Ground state of a quantum graph with one independent loop and six Dirichlet ends

The wires are AB, AD, BC, BE, CF, DG, GH, GI, GJ, HJ, IK, KL, KM, KN, AO, CO, DO, HO, IO, JO of length 1. On each, the Hamiltonian is −d²/dx². At an end marked O, ψ = 0. At the vertices A to N, ψ is continuous and its outgoing slopes add up to zero. Bound the lowest level λ₁.

Bounds are rounded outwards (lower ones down, upper ones up), and the tabulated energies are rounded up. Gaps come from the printed bounds.

The total length is 20, and cutting BE, CF, IK, KL, KM or KN would isolate a part from O, so rearrangement onto an interval with one free end gives λ₁ ≥ π²/1600 ≥ 0.00616.

The torsion function w solves −w″ = 1. Its vertex values, named after the vertices, obey Σ(own − neighbour's)/ℓ = Σℓ/2, summed over a vertex's wires, of lengths ℓ:

6A − 2B − 2D = 3
−2A + 6B − 2C − 2E = 3
−2B + 6C − 2F = 3
−2A + 6D − 2G = 3
−2B + 2E = 1
−2C + 2F = 1
−D + 4G − H − I − J = 2
−2G + 6H − 2J = 3
−2G + 6I − 2K = 3
−2G − 2H + 6J = 3
−I + 4K − L − M − N = 2
−2K + 2L = 1
−2K + 2M = 1
−2K + 2N = 1

So (A, B, C, D, E, F, G, H, I, J, K, L, M, N) = (195, 282, 217, 189, 320, 255, 258, 186, 319, 186, 585, 623, 623, 623)/76.

wire | ℓ | w, with x from the first end | maximum | ∫w | ∫w²
AB | 1 | 195/76 + 125x/76 − x²/2 | 141/38 at B | 3.221 | 10.489
AD | 1 | 195/76 + 8x/19 − x²/2 | 2.654 at x = 8/19 | 2.610 | 6.812
BC | 1 | 141/38 − 27x/76 − x²/2 | 141/38 at B | 3.366 | 11.394
BE | 1 | 141/38 + x − x²/2 | 80/19 at E | 4.044 | 16.375
CF | 1 | 217/76 + x − x²/2 | 3.355 at F | 3.189 | 10.189
DG | 1 | 189/76 + 107x/76 − x²/2 | 129/38 at G | 3.024 | 9.215
GH | 1 | 129/38 − 17x/38 − x²/2 | 129/38 at G | 3.004 | 9.103
GI | 1 | 129/38 + 99x/76 − x²/2 | 4.197 at I | 3.879 | 15.105
GJ | 1 | 129/38 − 17x/38 − x²/2 | 129/38 at G | 3.004 | 9.103
HJ | 1 | 93/38 + x/2 − x²/2 | 2.572 at x = 1/2 | 2.531 | 6.406
IK | 1 | 319/76 + 4x − x²/2 | 7.697 at K | 6.031 | 37.392
KL | 1 | 585/76 + x − x²/2 | 8.197 at L | 8.031 | 64.514
KM | 1 | 585/76 + x − x²/2 | 8.197 at M | 8.031 | 64.514
KN | 1 | 585/76 + x − x²/2 | 8.197 at N | 8.031 | 64.514
AO | 1 | 195/76 − 157x/76 − x²/2 | 2.566 at A | 1.366 | 2.417
CO | 1 | 217/76 − 179x/76 − x²/2 | 2.855 at C | 1.511 | 2.964
DO | 1 | 189/76 − 151x/76 − x²/2 | 2.487 at D | 1.327 | 2.277
HO | 1 | 93/38 − 37x/19 − x²/2 | 93/38 at H | 1.307 | 2.209
IO | 1 | 319/76 − 281x/76 − x²/2 | 4.197 at I | 2.182 | 6.231
JO | 1 | 93/38 − 37x/19 − x²/2 | 93/38 at J | 1.307 | 2.209

For a positive function, the least value of −w″/w is a lower bound (Barta), so λ₁ ≥ 1/max w ≥ 0.1219. As a trial state, w gives λ₁ ≤ ∫w/∫w² ≈ 70.996/353.43, at most 0.2009.

Grounding one more vertex (ψ = 0 there) gives a lowest level of at most λ₂. The new torsion function peaks at 8 for A, 275/34 for B, 8.145 for C, 77/10 for D, 293/36 for E, 8.172 for F, 13/2 for G, 7.610 for H, 4.032 for I, 7.610 for J, 4.085 for K, 4.128 for L, 4.128 for M and 4.128 for N. With I grounded it has A = 108/47, B = 166/47, C = 130/47, D = 175/94, E = 379/94, F = 307/94, G = 84/47, H = 309/188, J = 309/188, K = 7/2, L = 4, M = 4, N = 4 and peaks at E, so Barta gives λ₂ ≥ 0.248.

The energy of w is 70.996/353.43 ≈ 0.20088, and its variance is 20/353.43 − 0.20088² ≈ 0.01624. Temple's bound is 0.20088 − 0.01624/(0.248 − 0.20088), which leaves nothing. Each further step solves −v″ = w and replaces w by v. The table gives its energy and variance, and Temple's bound both with λ₂ ≥ 0.248 and with λ₂ ≥ 0.35, which an exact count of levels proves.

step | upper | variance | lower, with 0.248 | with 0.35 | smaller gap/upper | time so far
1 | 0.2009 | 0.01624 | no bound | 0.0919 | 54% | <1 ms
2 | 0.16563 | 0.00175 | 0.1443 | 0.1561 | 5.8% | 3 ms
3 | 0.1591 | 0.000315 | 0.1555 | 0.1574 | 1.1% | 7 ms
4 | 0.157832 | 6.1×10⁻⁵ | 0.15715 | 0.15751 | 0.20% | 10 ms

With the bound on λ₂ at 2.22 times the last energy, this converges slowly. On a wire of length ℓ, a solution of energy k² is fixed by its end values, which allows an exact count. The number of levels below k² is Σ⌊kℓ/π⌋ plus the number of negative Gaussian pivots of the vertex matrix with diagonal Σ cot kℓ and off-diagonals −1/sin kℓ.

Here every kℓ is below π, so only the pivots count.

k | pivots, A to N | count
0.3968 | 7.16, 6.22, 6.08, 6.06, 1.09, 1.08, 8.38, 6.36, 6.26, 4.32, 8.42, 1.59, 1.19, 0.00062 | 0
0.3969 | 7.16, 6.22, 6.08, 6.06, 1.09, 1.08, 8.38, 6.36, 6.26, 4.32, 8.41, 1.59, 1.19, −9.7×10⁻⁵ | 1

The count alone gives 0.157450 ≤ λ₁ ≤ 0.157530. The iteration's best lower bound is sharper, so in all 0.15751 ≤ λ₁ ≤ 0.157530.